Two-mode Rabi model with a Stark term and a Kerr term: lowest level of a sector

A doublet (σz = ±1, σ₊ = σ₋† = |↑⟩⟨↓|) couples to untruncated oscillators a and b. In units of a's quantum,
H = a†a + b†b + 0.5σz + 0.1σz a†a + 0.05a†²a² + 0.4(ab + a†b†)(σ₊ + σ₋).
Enclose the lowest energy E among the states that H connects to |0,0,↓⟩ (no quanta in a, none in b).

Bounds are rounded outwards (lower ones down, upper ones up). Gaps, misses and percentage errors come from the printed numbers.

abσ₊ annihilates |0,0,↓⟩, and a†b†σ₊ and a†b†σ₋ alternately generate |0,0,↓⟩, |1,1,↑⟩, |2,2,↓⟩, |3,3,↑⟩, |4,4,↓⟩, …. In this chain d(n) = ⟨n|H|n⟩ and β(n) = ⟨n−1|H|n⟩², counting sites from 0.
|2j,2j,↓⟩: d(2j) = 2j + 2j − 0.5 − 0.1(2j) + 0.05(2j)(2j−1) = 0.2j² + 3.7j − 0.5, β(2j) = 0.16(2j)².
|2j+1,2j+1,↑⟩: d(2j+1) = (2j+1) + (2j+1) + 0.5 + 0.1(2j+1) + 0.05(2j+1)(2j) = 0.2j² + 4.3j + 2.6, β(2j+1) = 0.16(2j+1)².
Thus d = −0.5, 2.6, 3.4, 7.1, 7.7, 12, 12.4, 17.3, … and β = 0, 0.16, 0.64, 1.44, 2.56, 4, 5.76, 7.84, ….

For any weight q > 0, a link can lower the energy by at most qψ(n)² + (β/q)ψ(n−1)², by a completed square. So H ≥ diag R, with R(n) = d(n) − q(n) − β(n+1)/q(n+1) and q(0) = 0. The weights q(2j) = 2j and q(2j+1) = 2(2j+1) give
R(2j) = 0.2j² + 3.7j − 0.5 − 2j − 0.08(2j+1) = 0.2j² + 1.54j − 0.58,
R(2j+1) = 0.2j² + 4.3j + 2.6 − 2(2j+1) − 0.16(2j+2) = 0.2j² − 0.02j + 0.28.
So R = −0.58, 0.28, 1.16, 0.46, 3.3, … and E ≥ R(0) = −0.58.

Now keep sites 0 to 3 exact. For the tail, q(2j) = 1.6(2j) and q(2j+1) = 1.6(2j+1) give
R(2j) = 0.2j² + 3.7j − 0.5 − 1.6(2j) − 0.1(2j+1) = 0.2j² + 0.3j − 0.6,
R(2j+1) = 0.2j² + 4.3j + 2.6 − 1.6(2j+1) − 0.1(2j+2) = 0.2j² + 0.9j + 0.8.
Beyond site 3, R(n) ≥ R(4) = 0.8 ≥ x = −0.5538, so there the pivots of H − x, eliminated inwards by p(n) = d(n) − x − β(n+1)/p(n+1), are at least q(n). From q(4) = 6.4, rounding down:
p(3): 7.6538 − 2.56/6.4 → 7.2538
p(2): 3.9538 − 1.44/7.2538 → 3.7552
p(1): 3.1538 − 0.64/3.7552 → 2.9833
p(0): 0.0538 − 0.16/2.9833 → 0.0001
All are positive, so E ≥ −0.5538. The state ψ = (200, −27, 6, −1) has Σψ² = 40766 and Σdψ² = −20000 + 1895.4 + 122.4 + 7.1 = −17975.1, and the links subtract 2(5400√0.16 + 162√0.64 + 6√1.44) ≥ 4593.6, so ⟨H⟩ ≤ (−17975.1 − 4593.6)/40766 ≤ −0.5536.

The coupling lowers the level by S = d(0) − E ≈ 0.0536. Each row is a separate certificate, whose pivots keep more digits than the worked ones.
last site kept | lower (pivots) | upper (chain cut there) | gap/S | time
1 | −0.5542 | −0.5507 | 0.065 | 7 ms
2 | −0.55372 | −0.55348 | 0.0045 | 6 ms
3 | −0.5536337 | −0.5536254 | 1.5e-4 | 4 ms
4 | −0.55363218 | −0.55363174 | 8.2e-6 | 3 ms
5 | −0.553632030 | −0.553632015 | 2.8e-7 | 4 ms

The bound −0.58 misses by 49% of S, of which 63% is ⟨R⟩ − R(0) and 37% the dropped squares. Uncertified, ⟨a†a⟩ ≈ 0.0193, ⟨b†b⟩ ≈ 0.0193 and ⟨σz⟩ ≈ −0.965.

Second-order perturbation theory about site 0 gives −0.5 − 0.16/3.1 ≈ −0.551613, which is too high by 3.8% of S. Fourth order adds (0.16/3.1²)(0.16/3.1 − 0.64/3.9) ≈ −0.001873, and the sum, −0.553486, is too high by 0.27% of S. Without the odd links (rotating-wave approximation) the lowest level is the unpaired |0,0,↓⟩, at −0.5, which is too high by 100% of S.

With the couplings scaled by λ, new round weights, and the miss and S taken from each row's upper bound:
λ | bound from the least R | E | its miss/S
0.25 | −0.50500 | [−0.50324, −0.50323] | 55%
0.5 | −0.52000 | [−0.51303, −0.51302] | 54%
1.5 | −0.6800 | [−0.6276, −0.6275] | 41%
2 | −0.8200 | [−0.7499, −0.7498] | 28%
3 | −2.416 | [−1.778, −1.777] | 50%